Temple and Schur bounds for V₅ as a ring of 5 with second-neighbour bonds

All 5 sites are V⁴⁺ (s = 1/2). H = Σ J Sᵢ·Sⱼ over 10 bonds (model values, cm⁻¹):
J = 180 on 1–3
J = 170 on 2–5
J = 60 on 1–2, 1–5, 2–3, 3–4, 4–5
J = 20 on 1–4, 2–4, 3–5
Bound E(S), the lowest energy of total spin S, and find the ground state's spin.

Bounds are rounded outwards (lower ones down, upper ones up), and the terms of Schur's sum are rounded up. Errors and differences come from the printed numbers.

With S(…) summing spins, H is H₀ = 180 S₁·S₃ + 170 S₂·S₅ + 60 S(1,3)·S(2,5) + 20 S(1,2,3,5)·S₄ plus V = 40 S₃·S₄ − 40 S₃·S₅ + 40 S₄·S₅. If S(1,3), S(2,5) and S(1,2,3,5) have spins a, b and c, H₀ has Kambe's levels ε = 60 a(a+1) + 55 b(b+1) + 20 c(c+1) + 10 S(S+1) − 270. Piece by piece,
  40 S₄·S(3,5) ≥ −40×(1/2)×(1 + 1) = −40
  −40 S₃·S₅ ≥ −40×(1/2)×(1/2) = −10
So V ≥ −40 − 10 = −50.

By Weyl, a sector's nth level is at least its nth ε − 50; ρ is this bound for n = 2. Its first Kambe state has ⟨H⟩ = η ≥ E, where each bond of V adds J × projection factors × the dot product of the groups it joins. V's squared elements w to other states follow from 6j symbols, and only nonzero ones are listed. Temple gives E ≥ η − Σw/(ρ − η) if η < ρ. The Schur complement gives E ≥ L if L < ρ and Σ w/(ε − 50 − L) ≤ η − L.

S = 1/2, 5 multiplets: (a, b, c) = (0, 0, 0) at ε = −262.5, (0, 1, 1) at −112.5, (1, 0, 1) at −102.5, (1, 1, 0) at −32.5, …
  η = −262.5 + 0 + 0 + 0 = −262.5, and ρ = −162.5.
  To (0, 1, 1) at −112.5: w = 40²×3/16 = 300
  To (1, 0, 1) at −102.5: w = 40²×3/16 = 300
  To (1, 1, 0) at −32.5: w = 40²×3/16 = 300
  Temple: E ≥ −262.5 − 900/100 ≥ −271.50.
  Schur: L = −269.48 works, as 300/106.98 + 300/116.98 + 300/186.98 ≤ 2.805 + 2.565 + 1.605 = 6.975 ≤ 6.98.

S = 3/2, 4 multiplets: (a, b, c) = (0, 1, 1) at ε = −82.5, (1, 0, 1) at −72.5, (1, 1, 1) at 37.5, (1, 1, 2) at 117.5.
  η = −82.5 + 0 + 0 + 40×(1/2)×(1/2) = −72.5, and ρ = −122.5.
  To (1, 0, 1) at −72.5: w = 40²×1/16 = 100
  To (1, 1, 1) at 37.5: w = (40 − 2×40)²×1/32 = 50
  To (1, 1, 2) at 117.5: w = 40²×5/32 = 250
  Temple fails, as η ≥ ρ.
  Schur: L = −124.5 works, as 100/2 + 50/112 + 250/192 ≤ 50 + 0.447 + 1.303 = 51.75 ≤ 52.

Diagonalization certifies −268.6466 ≤ E(1/2) ≤ −268.6465. Errors from that upper end, relative to η − E ≈ −262.5 + 268.6465 = 6.1465, with Schur and Ritz keeping the lowest Kambe states exactly:
  Weyl: ≥ −312.5 (713%)
  Temple: ≥ −271.50 (46%)
  1 state: ≥ −269.48 (14%), ≤ −262.5 (100%)
  2 states: ≥ −269.61 (16%), ≤ −264.76 (63%)
  3 states: ≥ −269.22 (9.3%), ≤ −267.13 (25%)
  4 states: ≥ −268.6467 (<0.01%), ≤ −268.6463 (<0.01%)
Schur's bound holds at every size, but need not rise with it.

For other spins Weyl gives E(5/2) ≥ 117.5 from (1, 1, 2). So S = 1/2 is lowest, by between −124.5 + 268.6465 = 144.1465 and −72.5 + 268.6466 = 196.1466 cm⁻¹.